Two strictly correlated electrons in a row of two Gaussian dots

On a continuous line, the density ρ is a sum of normalized peaks, with weights 0.9 for exp(−x²) and 1.1 for exp(−0.5(x − 3)²). Pairs at distance d repel with w = 1/(d + 1). V is the least mean repulsion of any plan, a joint distribution of the two positions with density ρ.

Bounds on the repulsion are rounded outwards (lower ones down, upper ones up). Gaps come from the printed numbers.

Let N(x) be the mean number to the left of x. For falling, convex w, Seidl's plan is optimal (Colombo, De Pascale and Di Marino): draw t uniformly from (0, 1), and put the electrons where N(x) = t and t + 1. It keeps the count in every interval as steady as whole numbers allow. Here the electrons' territories meet at x = 1.70.

To bound its energy, cut t into K equal slices. Since w is convex, a pair's mean repulsion in a slice is at least w at its mean distance (Jensen), and at most the chord of w there, drawn across all distances that the positions' ranges allow (w at the least, if they are unbounded). For K = 5, with the chords from unrounded positions:
t | ranges of the positions | mean positions | repulsion ≥ | ≤
0 to 0.2 | −∞ to −0.54, 1.70 to 2.40 | −0.948, 2.081 | 0.2482 | 0.3082
0.2 to 0.4 | −0.54 to −0.10, 2.40 to 2.89 | −0.3107, 2.6480 | 0.2526 | 0.2562
0.4 to 0.6 | −0.10 to 0.30, 2.89 to 3.35 | 0.10, 3.12 | 0.2487 | 0.2517
0.6 to 0.8 | 0.30 to 0.80, 3.35 to 3.91 | 0.53, 3.61 | 0.2450 | 0.2493
0.8 to 1 | 0.80 to 1.70, 3.91 to ∞ | 1.22, 4.45 | 0.2364 | 0.3121

Averaging over the slices, with the last upper bound standing for V in gap/V:
K | V ≥ | V ≤ | gap/V | time
1 | 0.246 | 1.000 | 306% | 0.01 s
2 | 0.246 | 0.400 | 62% | <0.01 s
5 | 0.24618 | 0.27550 | 12% | 0.01 s
20 | 0.2463 | 0.2495 | 1.3% | 0.04 s
100 | 0.24639 | 0.24671 | 0.13% | 0.2 s
500 | 0.246402 | 0.246444 | 0.017% | 1 s

The dual certificate is the Kantorovich potential u, whose slope at x is the leftward force from the other electron when one is at x. With u(−∞) = 0, uncertified and from unrounded positions:
x | ρ | N(x) | the other | u′ | u
−1.5 | 0.054 | 0.015 | 1.8 | 0.055 | 0.237
−1 | 0.19 | 0.071 | 2.0 | 0.063 | 0.267
−0.5 | 0.40 | 0.216 | 2.4 | 0.064 | 0.299
0 | 0.51 | 0.451 | 3.0 | 0.062 | 0.331
0.5 | 0.41 | 0.691 | 3.6 | 0.060 | 0.361
1 | 0.25 | 0.854 | 4.1 | 0.059 | 0.391
1.5 | 0.20 | 0.958 | 4.8 | 0.055 | 0.420
2 | 0.28 | 1.072 | −1.0 | −0.063 | 0.413
2.5 | 0.39 | 1.239 | −0.4 | −0.064 | 0.381
3 | 0.44 | 1.450 | 0.0 | −0.062 | 0.349
3.5 | 0.39 | 1.661 | 0.4 | −0.060 | 0.318
4 | 0.27 | 1.825 | 0.9 | −0.059 | 0.289
4.5 | 0.14 | 1.927 | 1.3 | −0.058 | 0.259
5 | 0.059 | 1.975 | 1.6 | −0.051 | 0.232

Moving the peaks, with their shapes fixed (K = 200):
centres | V ≥ | V ≤
0, 1.5 | 0.35090 | 0.35108
0, 2.25 | 0.29359 | 0.29375
0, 4.5 | 0.18550 | 0.18562
0, 6 | 0.150411 | 0.150510